Two electrons in a lattice of four wells, in one dimension

Two electrons (ħ = m = 1) move in the continuum between hard walls at x = ±4, in the potential v(x) = cos(πx). They have the softened Coulomb repulsion w(r) = 2/√(r² + 0.25). E is the lowest singlet, and E′ the lowest triplet.

Bounds, including those on w, one-electron levels and Onsager's cost, are rounded outwards (lower ones down, upper ones up). Gaps come from the printed numbers.

The lowest one-electron levels are:
orbital | free wavenumber | energy to first order in v | certified at least
1 | (1/8)π | 0.077 + 0 | −0.029
2 | (1/4)π | 0.308 + 0 | 0.178
3 | (3/8)π | 0.694 + 0 | 0.489
4 | (1/2)π | 1.234 − 0.500 | 0.709
Dropping w gives E ≥ −2 × 0.029 = −0.058, and w ≥ w(8) ≥ 0.249 raises that to 0.191.

Onsager: w is positive definite, so the two electrons with countercharges 0.5 and 0.5 at −2.25 and 2.25 have energy ≥ 0, self-terms included. In place of their repulsion, v gains 0.5w(|x + 2.25|) + 0.5w(|x − 2.25|), at a cost of ½(2 + 0.5² + 0.5²)w(0) + 0.25w(4.5) ≤ 5.111. The new levels give E ≥ 2 × 1.088 − 5.111 = −2.935, worse than dropping w.

A preliminary trial state gives E ≤ 0.77. Bazley's inequality w ≥ P[P(w + c)⁻¹P]⁻¹P − c holds for any projection P and shift c > 0. If P keeps the orbital products with energy under the cutoff 0.77 + c, all others stay at or above 0.77, and a finite matrix gives the bound. For the orbitals (1,1) alone, ⟨w⟩ ≈ 1.693 would become 1/0.7221 − 0.2 ≈ 1.185 at c = 0.2. The cutoff 0.97 keeps seven singlets and gives 0.768. The final trial state's main configurations in the first eight orbitals have these uncertified weights.
orbitals | energy | in that matrix's lowest state | in the final trial state
(1,1) | −2 × 0.029 = −0.058 | 0.3792 | 0.3771
(2,2) | 2 × 0.178 = 0.356 | 0.3737 | 0.3716
(1,3) | −0.029 + 0.489 = 0.460 | 0.2365 | 0.2369
(2,4) | 0.178 + 0.709 = 0.887 | 0.0105 | 0.0112
(3,3) | 2 × 0.489 = 0.978 | left out | 0.0029
all others | – | 0.0001 | 0.0003

Rayleigh–Ritz gives upper bounds, and gaps are relative to w's effect, 0.828.
c | cutoff | states | lower | upper | gap | time
0.2 | 0.97 | 7 | 0.7684 | 0.7739 | 0.66% | 20 ms
3 | 3.77 | 18 | 0.76961 | 0.77001 | 0.048% | 20 ms
10 | 10.77 | 53 | 0.7696431 | 0.7696454 | 0.00028% | 20 ms
So 0.7696431 ≤ E ≤ 0.7696454. The trial state has ⟨w⟩ ≈ 0.536 and largest natural occupations 1.210, 0.765, 0.024, 0.001.

The same method encloses the other state.
state | bound without w | main orbitals and weight | lower | upper | minus E
lowest triplet | 0.149 | (1,2), 82% | 0.7723978 | 0.7724052 | [0.0027524, 0.0027621]

Other repulsions give:
w | E | E′ − E
0.2/√(r² + 0.25) | [0.09505, 0.09506] | [0.12905, 0.12907]
0.5/√(r² + 0.25) | [0.26809, 0.26810] | [0.06125, 0.06127]
1/√(r² + 0.25) | [0.47082, 0.47083] | [0.01922, 0.01924]
3/√(r² + 0.25) | [1.02208, 1.02209] | [0.00052, 0.00054]